Density-matrix bounds for carbonyl selenide (OCSe) as the C–Se bond stretches, (8e, 8o)

The model geometry is linear, with these bond lengths in Å: C–O 1.15; C–Se 1.71. From there C–Se is set to r = 1.5, 1.71, 2.1, 2.5, 2.9, 3.4 and 4.3 Å, the pieces moving rigidly. At each point H is the Coulomb Hamiltonian of 8 electrons in the 8 natural orbitals of a ¹A₁ CASSCF/def2-SVP solution, with 20 inner orbitals (11 a₁, 1 a₂, 4 b₁, 4 b₂) kept full. This finite model is defined by its integrals in double precision, and its lower bounds say nothing about the continuum.

Orbitals at 1.71 Å (C2v labels; main atomic weights):
1 (a₁): σ(C–Se); C 2s 42%, Se 4p 38%
2 (a₁): σ(C–O); O 2p 59%, C 2p 30%
3 (b₁), 4 (b₂): π(C–O); O 2p 74%, C 2p 23%
5 (b₁), 6 (b₂): π*(C–O, C–Se); C 2p 56%, O 2p 22%, non-valence 11%
7 (a₁): σ*(C–O); C 2s 35%, O 2p 19%, C 2p 16%, non-valence 11%
8 (a₁): σ*(C–Se); Se 4p 46%, C 2p 23%, non-valence 10%

E(r) is H's lowest singlet eigenvalue, in millihartree (mEh) from −2512.190 hartree. The correlation energy will mean its depth below the restricted Hartree–Fock solution of H that is reached from Φ, the closed-shell determinant of these orbitals with most weight in that state. How do the lower bounds hold up along this path, and do MP2 or coupled cluster fall below them?

Energy bounds are rounded outwards (lower ones down, upper ones up), and MP2, CCSD and CCSD(T) energies towards E. The bounds' gaps, and the percentages that follow, come from the printed numbers.

⟨H⟩ is linear in the one- and two-electron density matrices (the moments), so its minimum under conditions that every state obeys is a lower bound, here certified in interval arithmetic. The minimizing moments are called the optimum. With annihilators a, occupations n = a†a and their total N, ⟨B†B⟩ ≥ 0 for any linear combination B of monomials aa (D), a†a† (Q) or a†a (G). For aaa (T1) or a†aa (T2), the three-electron terms cancel in ⟨B†B + BB†⟩ ≥ 0. The moments are spin-invariant, and obey the sum rules ⟨X(N − 8)⟩ = ⟨XS_z⟩ = 0 for X = 1 or a†a.

Full CI gives the trial state Ψ (¹A₁), which is numerically exact, so the gaps below are the lower bounds' own slack.
r | natural occupations | weight of Φ | correlation energy | E ≤
1.5 Å | 1.99 1.98 1.96 1.96 0.04 0.04 0.02 0.01 | 0.95 | 126 | −80.444
1.71 Å | 1.99 1.98 1.96 1.96 0.04 0.04 0.02 0.01 | 0.94 | 136 | −137.358
2.1 Å | 1.98 1.97 1.95 1.95 0.05 0.05 0.02 0.02 | 0.93 | 151 | −111.046
2.5 Å | 1.98 1.97 1.95 1.95 0.05 0.05 0.02 0.02 | 0.93 | 152 | −77.634
2.9 Å | 1.98 1.98 1.95 1.95 0.05 0.05 0.02 0.01 | 0.93 | 149 | −61.379
3.4 Å | 1.98 1.98 1.95 1.95 0.05 0.05 0.02 0.01 | 0.93 | 148 | −52.822
4.3 Å | 1.98 1.98 1.95 1.95 0.05 0.05 0.02 0.01 | 0.93 | 146 | −48.243

Lower bounds, with each gap as a share of the correlation energy:
r | DQ | DQG | DQG+T1 | DQG+T1+T2
1.5 Å | −738 (522%) | −87.69 (5.8%) | −83.68 (2.6%) | −80.944 (0.40%)
1.71 Å | −876 (543%) | −147.37 (7.4%) | −141.36 (2.9%) | −137.958 (0.44%)
2.1 Å | −987 (580%) | −125.56 (9.6%) | −116.34 (3.5%) | −111.840 (0.53%)
2.5 Å | −975 (590%) | −92.29 (9.6%) | −83.37 (3.8%) | −78.466 (0.55%)
2.9 Å | −932 (584%) | −74.18 (8.6%) | −67.06 (3.8%) | −62.172 (0.53%)
3.4 Å | −902 (574%) | −64.35 (7.8%) | −58.37 (3.7%) | −53.581 (0.51%)
4.3 Å | −886 (574%) | −59.23 (7.5%) | −53.72 (3.8%) | −48.980 (0.50%)
mean seconds | 0.1 | 0.3 | 0.6 | 3.3

Next is the DQG optimum, uncertified. An eigenvalue is the least value of a condition's mean square over B with coefficients of norm 1 (– if above −10⁻⁵).
r | DQG gap | largest difference from Ψ's occupations | T1 eigenvalue | T2 eigenvalue | gap closed by T1
1.5 Å | 7.246 | 0.0039 | −0.0040 | −0.0051 | 55%
1.71 Å | 10.012 | 0.0050 | −0.0055 | −0.0072 | 60%
2.1 Å | 14.514 | 0.0082 | −0.0082 | −0.012 | 64%
2.5 Å | 14.656 | 0.011 | −0.0083 | −0.013 | 61%
2.9 Å | 12.801 | 0.0091 | −0.0071 | −0.012 | 56%
3.4 Å | 11.528 | 0.0075 | −0.0068 | −0.011 | 52%
4.3 Å | 10.987 | 0.0074 | −0.0071 | −0.012 | 50%

At 1.71 Å, Ψ has the leading weights |22220000⟩ 0.942, |22111100⟩ 0.013, |22022000⟩ 0.0091 (digits are occupations of that point's natural orbitals, in order). The DQG optimum violates T1, for example on orbitals 1 [σ(C–Se)], 5 [π*(C–O, C–Se)] and 8 [σ*(C–Se)]. For B = a₈↑a₅↑a₁↓ (braces are anticommutators), {B†, B} = n₁↓n₅↑n₈↑ + (1−n₁↓)(1−n₅↑)(1−n₈↑) = 1 − n₁↓ − n₅↑ − n₈↑ + n₁↓n₅↑ + n₁↓n₈↑ + n₅↑n₈↑ has the mean 0.0015 in Ψ, but −0.0015 in that optimum. Alone, this inequality gives E ≥ −147.33, closing 0.4% of the gap.

That optimum also violates T2, for example on orbitals 1 [σ(C–Se)], 3 [π(C–O)] and 8 [σ*(C–Se)]. For B = a†₃↓a₈↑a₁↑, {B†, B} = n₁↑(1−n₃↓)n₈↑ + (1−n₁↑)n₃↓(1−n₈↑) = n₃↓ − n₁↑n₃↓ + n₁↑n₈↑ − n₃↓n₈↑ has the mean 0.0016 in Ψ, but −0.0009 in that optimum. Alone, this inequality gives E ≥ −147.35, closing 0.2% of the gap.

At 2.5 Å, where the DQG gap is largest in mEh, Ψ has the leading weights |22220000⟩ 0.930, |22111100⟩ 0.016, |22022000⟩ 0.011. The DQG optimum violates T2, for example on orbitals 4 [π(C–O)] and 5, 6 [π*(C–O)]. Take B₁ = a†₅↓a₆↑a₄↓ and B₂ = a†₅↑a₆↑a₄↑.
rounded mean of | Ψ | DQG
{B₁†, B₁} = n₄↓(1−n₅↓)n₆↑ + (1−n₄↓)n₅↓(1−n₆↑) = n₅↓ − n₄↓n₅↓ + n₄↓n₆↑ − n₅↓n₆↑ | 0.0103 | 0.0059
{B₂†, B₂} = n₄↑(1−n₅↑)n₆↑ + (1−n₄↑)n₅↑(1−n₆↑) | 0.0033 | 0.0003
{B₁†, B₂} = −[n₆↑ + (1−n₆↑)]a†₄↓a†₅↑a₅↓a₄↑ = −a†₄↓a†₅↑a₅↓a₄↑ | −0.0022 | −0.0042
In the last column the cross term's size exceeds the Cauchy–Schwarz limit √(0.0059×0.0003) = 0.0013. For B = B₁ + 2B₂, ⟨B†B + BB†⟩ = 0.0059 + 4×0.0003 − 4×0.0042 = −0.0097, against 0.0147 in Ψ. Alone, this 2×2 block gives E ≥ −92.23, closing 0.4% of the gap.

That optimum also violates T1, for example on orbitals 2 [σ(C–O, C–Se)], 3 [π(C–O)], 5 [π*(C–O)], 7 [σ*(C–O)] and 8 [partly outer σ]. Take B₁ = a₈↑a₇↓a₃↑ and B₂ = a₈↑a₅↑a₂↓.
rounded mean of | Ψ | DQG
{B₁†, B₁} = n₃↑n₇↓n₈↑ + (1−n₃↑)(1−n₇↓)(1−n₈↑) = 1 − n₃↑ − n₇↓ − n₈↑ + n₃↑n₇↓ + n₃↑n₈↑ + n₇↓n₈↑ | 0.0226 | 0.0250
{B₂†, B₂} = n₂↓n₅↑n₈↑ + (1−n₂↓)(1−n₅↑)(1−n₈↑) | 0.0043 | 0.0010
{B₁†, B₂} = [n₈↑ + (1−n₈↑)]a†₃↑a†₇↓a₅↑a₂↓ = a†₃↑a†₇↓a₅↑a₂↓ | −0.0070 | −0.0088
In the last column the cross term's size exceeds the Cauchy–Schwarz limit √(0.0250×0.0010) = 0.0050. For B = B₁ + 2B₂, ⟨B†B + BB†⟩ = 0.0250 + 4×0.0010 − 4×0.0088 = −0.0062, against 0.0118 in Ψ. Alone, this 2×2 block gives E ≥ −92.25, closing 0.3% of the gap.

At 4.3 Å, Ψ has the leading weights |22220000⟩ 0.934, |22111100⟩ 0.015, |22022000⟩ 0.011. The DQG optimum violates T2, for example on orbitals 4 [π(C–O)] and 5, 6 [π*(C–O)]. Take B₁ = a†₅↓a₆↑a₄↓ and B₂ = a†₅↑a₆↑a₄↑.
rounded mean of | Ψ | DQG
{B₁†, B₁} = n₄↓(1−n₅↓)n₆↑ + (1−n₄↓)n₅↓(1−n₆↑) = n₅↓ − n₄↓n₅↓ + n₄↓n₆↑ − n₅↓n₆↑ | 0.0111 | 0.0056
{B₂†, B₂} = n₄↑(1−n₅↑)n₆↑ + (1−n₄↑)n₅↑(1−n₆↑) | 0.0038 | 0.0004
{B₁†, B₂} = −[n₆↑ + (1−n₆↑)]a†₄↓a†₅↑a₅↓a₄↑ = −a†₄↓a†₅↑a₅↓a₄↑ | −0.0021 | −0.0035
In the last column the cross term's size exceeds the Cauchy–Schwarz limit √(0.0056×0.0004) = 0.0015. For B = B₁ + 2B₂, ⟨B†B + BB†⟩ = 0.0056 + 4×0.0004 − 4×0.0035 = −0.0068, against 0.0179 in Ψ. Alone, this 2×2 block, the better of two tried, gives E ≥ −59.18, closing 0.5% of the gap.

MP2, CCSD (iterated from the CISD amplitudes) and CCSD(T) are floating-point values for the same H, on the restricted Hartree–Fock solution that Φ relaxes to.
r | HOMO–LUMO gap (hartree) | MP2 | CCSD | CCSD(T)
1.5 Å | 1.04 | −79.11 | −78.82 | −79.67
1.71 Å | 1.02 | −135.2 | −135.3 | −136.47
2.1 Å | 0.91 | −108.1 | −108.0 | −109.99
2.5 Å | 0.91 | −75.77 | −74.1 | −76.55
2.9 Å | 0.90 | −60.08 | −57.8 | −60.32
3.4 Å | 0.90 | −51.68 | −49.2 | −51.79
4.3 Å | 0.90 | −47.11 | −44.6 | −47.23
All the values shown lie above the upper bounds, and so above E.

One point's lower bound and another's upper bound enclose E(4.3 Å) − E(1.71 Å), which the trial energies put at 89.115.
conditions | at least | at most | width over that
DQG | −59.23 − (−137.358) = 78.128 | −48.243 − (−147.37) = 99.127 | 24%
DQG+T1 | −53.72 − (−137.358) = 83.638 | −48.243 − (−141.36) = 93.117 | 11%
DQG+T1+T2 | −48.980 − (−137.358) = 88.378 | −48.243 − (−137.958) = 89.715 | 1.5%
DQG proves that 1.71 Å is the lowest of these points in this orbital space, whereas DQ cannot rule out 1.5 Å, 2.1 Å, 2.5 Å, 2.9 Å, 3.4 Å or 4.3 Å.